Delsarte–Yudin bounds for 54 pure states on ℂP⁷ with the Riesz repulsion 1/r⁸

N = 54 pure states of a system with 8 levels act as classical particles. Unit vectors x and y have the distance r = √(1 − |⟨x,y⟩|²). The energy E sums 1/r⁸ over all 1431 pairs, and E₀ is its minimum.

Bounds are rounded outwards (lower ones down, upper ones up). Gaps come from the printed bounds.

With t = |⟨x,y⟩|², a pair has f(t) = 1/(1 − t)⁴. The zonal polynomials of ℂP⁷ are P₁ = (8t − 1)/7, P₂ = (45t² − 18t + 1)/28, P₃ = (220t³ − 165t² + 30t − 1)/84, P₄ = (1001t⁴ − 1144t³ + 396t² − 44t + 1)/210, … By the addition theorem, each structure factor S_k = 1 + (1/27) Σ_pairs P_k(t) is a sum of squares. For h = Σ c_k P_k,
E = 1458 c₀ − 27 h(1) + Σ_pairs (f − h) + 27 Σ_(k≥1) c_k S_k,
so E₀ ≥ 1458 c₀ − 27 h(1) if h ≤ f and c₁, c₂, … ≥ 0.

Where should h touch f? The uniform moments are ⟨t^j⟩ = 1/8, 1/36, … If S₁ to S_m vanished, a particle's 53 partners would have Σ t^j = 54⟨t^j⟩ − 1 = 23/4, 1/2, … up to j = m. Rule m, the Gauss or Radau quadrature for these sums, puts w partners at each root t of a polynomial. As f's derivatives are nonnegative, its Hermite interpolant there is an h ≤ f. Each has c_k ≥ 0, and proves E₀ ≥ 27 Σ w f. The last column is the rule's own 1 + Σ w P_(m+1)(t), which no real configuration can make negative. All entries are calculated from the unrounded t and w.
m | polynomial | t (w) | f(t) | lower bound | S_(m+1)
1 | 212t − 23 | 0.108 (53) | 1.583 | 2265.3 | 0.20
At m = 2 the rule needs w = −13 at t = 0. Rule 1 has S₃ = 1.4, S₄ = 0.89, S₅ = 1.0, S₆ = 1.0, S₇ = 0.99, and nothing negative up to k = 12, so by duality those degrees add nothing.

The tangent at t = 0.1 is, to 4 decimals,
h = 1.5242 + 6.774(t − 0.1)
= 0.8468 + 6.774t
= 1.6935 + 5.9273 P₁.
Here f − h = (t − 0.1)² f⁽²⁾(ξ)/2 ≥ 0, h(1) = 7.6208 and E₀ ≥ 2263.

The best of 1000 numerical descents has, numerically, 54 inequivalent sites, with t from 0.006 to 0.163. Its verified energy gives 2265.3 ≤ E₀ ≤ 2280.5. Random positions average 3339, so the correlation energy (the amount that the upper bound saves) is 1059. Relative to the correlation energy, the gap is 1.4% at degree 1.

Of the remaining gap of 15.2, Σ (f − h) supplies 96.7% (all shares are uncertified, and from unrounded values). Here the trial's pairs are assigned to the relaxed optimum's nearest shell in t:
r | partners, relaxed | partners, trial | share of gap
0.944 | 53.0 | 53 | 96.7%
The S_k supply 3.3%. Forbidding P_k at degree 1 adds the last column to the relative gap. A 0 means zero within the solvers' tolerance.
k | c_k | relaxed S_k | trial S_k | share of gap | loss
1 | 6.21 | 0 | 0.0030 | 3.3% | 79%

No slack term can exceed the gap, so a ground state has every r ≥ 0.68 (by interval bounds on the last f − h; the trial's least is 0.915) and S₁ ≤ 15.2/(27c₁) ≤ 0.091.